An electron in a hexagonal nanocrystal with 19 facets

In nm, the crystal is cut out by z ≥ −3, x ≤ 5, x − z ≤ 5 and x + 2z ≤ 10, with their images under rotations by 60° about z. Bound the lowest eigenvalue λ of the continuum −∇² with hard walls, and the confinement energy 38.1λ/m meV for an effective mass of m = 0.1 electron masses.

Bounds are rounded outwards (lower ones down, upper ones up). Gaps, percentages and energies in meV come from the printed bounds.

facet | copies | corners | area | distance from (0, 0, 1/2) | copies×area/distance
z = −3 | 1 | (−2, −2√3/3, −3), (0, −4√3/3, −3), (2, −2√3/3, −3), (2, 2√3/3, −3), (0, 4√3/3, −3), (−2, 2√3/3, −3) | 8√3 | 7/2 | 16√3/7
x = 5 | 6 | (5, −5√3/3, 0), (5, 5√3/3, 0), (5, 5√3/3, 5/2), (5, −5√3/3, 5/2) | 25√3/3 | 5 | 10√3
x − z = 5 | 6 | (2, −2√3/3, −3), (2, 2√3/3, −3), (5, 5√3/3, 0), (5, −5√3/3, 0) | 7√6 | 11√2/4 | 168√3/11
x + 2z = 10 | 6 | (5, −5√3/3, 5/2), (5, 5√3/3, 5/2), (0, 0, 5) | 25√15/6 | 9√5/5 | 125√3/9

The volume is 28√3/3 + 250√3/3 + 77√3 + 75√3 = 734√3/3, and a ball of that volume has a lower level (Faber–Krahn), so λ ≥ 0.4545. A trial state that is constant on scaled copies of the surface gives λ ≤ π²Σ(area/distance)/(3×volume) ≈ π²×71.789/(3×423.78), at most 0.5574.

The section at height z has the area S = 50√3 + 20√3 z + 2√3 z² for −3 ≤ z ≤ 0, 50√3 for 0 ≤ z ≤ 5/2 and 200√3 − 80√3 z + 8√3 z² for 5/2 ≤ z ≤ 5. By Faber–Krahn in the plane it costs at least V = (2.4048255…)²π/S, so the lowest level of −f″ + Vf is a lower bound. With each slab's least V, integrate −f″ + Vf = 0.406f downwards from f(5) = 0:

down to z | largest S | V ≥ | −f′/f
4.5 | 3.464 | 5.24 | 2.75
4 | 13.86 | 1.31 | 1.39
3.5 | 31.18 | 0.582 | 0.877
3 | 55.43 | 0.327 | 0.581
2.5 | 86.60 | 0.209 | 0.371
2 | 86.60 | 0.209 | 0.228
1.5 | 86.60 | 0.209 | 0.114
1 | 86.60 | 0.209 | 0.014
0.5 | 86.60 | 0.209 | −0.086
0 | 86.60 | 0.209 | −0.195
−0.5 | 86.60 | 0.209 | −0.327
−1 | 70.148 | 0.259 | −0.481
−1.5 | 55.43 | 0.327 | −0.688
−2 | 42.44 | 0.428 | −1.03
−2.5 | 31.18 | 0.582 | −1.92
−3 | 21.65 | 0.839 | −23

With no node, λ ≥ 0.406. Among states even under x → −x and y → −y, Liu's Crouzeix–Raviart bound (10188 faces) puts the first two levels above 0.459 and 0.994. Given the second, Lehmann–Goerisch turns each Ritz upper bound into a lower one, here with polynomials on 79 tetrahedra:

degree | functions | lower | upper | gap/upper | time
2 | 94 | 0.486 | 0.509 | 4.5% | 20 ms
3 | 328 | 0.4963 | 0.4976 | 0.26% | 50 ms
4 | 792 | 0.49684 | 0.49715 | 0.062% | 0.1 s
6 | 2726 | 0.496990 | 0.497044 | 0.011% | 0.5 s

With 0.496990 ≤ λ ≤ 0.497044, the energy is 189.353 to 189.374 meV, of which Faber–Krahn proves 91% and the slices 82%. The lowest level that is odd under x → −x lies in [0.91748, 0.91810], by the same method, so it is 160.18 to 160.45 meV higher.